The transverse-field Ising model on a 10-site fragment of the triangular lattice, at Γ = 1.5

With Pauli matrices on 10 sites, H = C − Γ Σ Xᵢ and C = Σ J ZᵢZⱼ over 14 bonds:
J = 2 on 1–2, 4–5, 9–10
J = 1 on 2–6, 4–7, 6–7, 8–9, 8–10
J = −1 on 2–3, 3–4, 3–6, 3–7, 6–8, 7–8
Bound the lowest energy E₀.

Bounds are rounded outwards (lower ones down, upper ones up), and the values g(b) are rounded down before they are summed. Errors come from the printed bounds.

C is least, −9, in 52 configurations, such as {2,3,4,9} down, which frustrates 3–6, 3–7, 6–7, 8–10. So −9 − 10×1.5 = −24 ≤ E₀ ≤ −15, the energy with every X = 1. Give each site half of its bonds' energy, of size at most ½Σ|J|. Xᵢ anticommutes with that, so E₀ ≥ −2×√(1.5² + 1²) − 2×√(1.5² + 1.5²) − 6×√(1.5² + 2²) ≥ −22.849. That ignores frustration. Sharing out only 0.55C, and bounding the rest by C's minimum, E₀ ≥ −0.45×9 − 2×√(1.5² + 0.55²) − 2×√(1.5² + 0.825²) − 6×√(1.5² + 1.1²) ≥ −21.830.

No off-diagonal element is positive, so E₀ ≥ min Hψ/ψ over configurations, for any ψ > 0 (Barta). Take ψ = r^(C/2) with r = 0.777. If flipping site i raises C by 2bᵢ, then Hψ/ψ = Σ g(bᵢ) with g(b) = −b/2 − 1.5×0.777ᵇ, which is at least −2.547 at b = 4, −2.204 at 3, −1.906 at 2, −1.666 at 1, −1.5 at 0, −1.431 at −1, −1.485 at −2, −1.698 at −3, −2.116 at −4. The worst configuration at each value of C:
C | configurations | down spins of the worst | Hψ/ψ
−9 | 52 | {2,3,4,9} | 2g(4) + g(3) + 3g(2) + g(1) + 3g(0) ≥ −19.182
−7 | 26 | {1,5,6,7,8} | 3g(4) + 2g(2) + 3g(0) + 2g(−1) ≥ −18.815
−5 | 164 | {1,5,6,7,9} | 2g(4) + g(3) + 2g(2) + g(1) + g(0) + 3g(−2) ≥ −18.731
−3 | 108 | {1,4,6} | 2g(4) + 3g(2) + 2g(0) + g(−2) + 2g(−3) ≥ −18.693
−1 | 184 | {2,3,9} | g(4) + g(3) + 2g(2) + g(1) + g(0) + 3g(−2) + g(−4) ≥ −18.3
1 | 174 | {1,5,6,7} | 2g(4) + 2g(2) + g(0) + 2g(−2) + 2g(−3) + g(−4) ≥ −18.888
3 | 88 | {2,4,6,7,9} | g(3) + 2g(2) + g(1) + 2g(0) + g(−2) + 3g(−4) ≥ −18.515
5 | 136 | {1,4,6,7} | g(4) + 2g(2) + g(0) + 2g(−2) + 2g(−3) + 2g(−4) ≥ −18.457
7 | 20 | {1,2,4,6,7,9} | g(3) + g(2) + g(1) + g(0) + 2g(−2) + 4g(−4) ≥ −18.71
9 | 54 | {2,4,6,7} | 2g(2) + 2g(0) + 2g(−3) + 4g(−4) ≥ −18.672
11 | 4 | {1,2,4,5,6,7,9} | g(3) + g(1) + 3g(−2) + 5g(−4) ≥ −18.905
13 | 12 | {1,2,4,6,7} | g(2) + g(0) + g(−2) + 2g(−3) + 5g(−4) ≥ −18.867
17 | 2 | {1,2,4,5,6,7} | 2g(−2) + 2g(−3) + 6g(−4) ≥ −19.062
So Barta's bound is E₀ ≥ −19.182.

The eigenvector certifies −18.05936 ≤ E₀ ≤ −18.05935. It has mean X ≈ 0.84, and weight ≈ 0.36 on the 52 minima of C. Optimized Barta and Rayleigh bounds, with sizes counted after symmetry, and errors from that upper end relative to the 3.05935 that it gains below −15:
  log ψ ∝ C (1 parameter): −19.169 (36%) and −18.002 (1.9%)
  a weight per bond (8 parameters): −18.723 (22%) and −18.017 (1.4%)
  + ZᵢZⱼ at distance 2 (15 parameters): −18.259 (6.5%) and −18.0561 (0.11%)
  + all ZᵢZⱼ (22 parameters, 0.1 s): −18.185 (4.1%) and −18.0581 (0.041%)
  + any function of each bᵢ (29 parameters, 0.2 s): −18.092 (1.1%) and −18.0591 (<0.01%)
Minimizing ⟨H⟩ subject only to ⟨O†O⟩ ≥ 0 needs no enumeration. It gives −18.254 (6.4%; 72 moments) with O spanned by 1 and single Paulis, −18.254 (6.4%; 148 moments) with bond ZZ too and −18.0626 (0.11%; 803 moments, 0.7 s) with all bond strings.

The two simple lower bounds at other fields, each retuned, with wC shared out among the sites and the rest bounded by C's minimum:
Γ | w | anticommutation ≥ | r | Barta ≥ | E₀ ≤
0.25 | 0.1 | −11.15 | 0.52 | −10.16 | −9.75
1 | 0.35 | −17.56 | 0.717 | −15.16 | −14.09
3 | 1 | −34.67 | 0.8643 | −32.61 | −31.70
10 | 1 | −101.52 | 0.953 | −100.93 | −100.55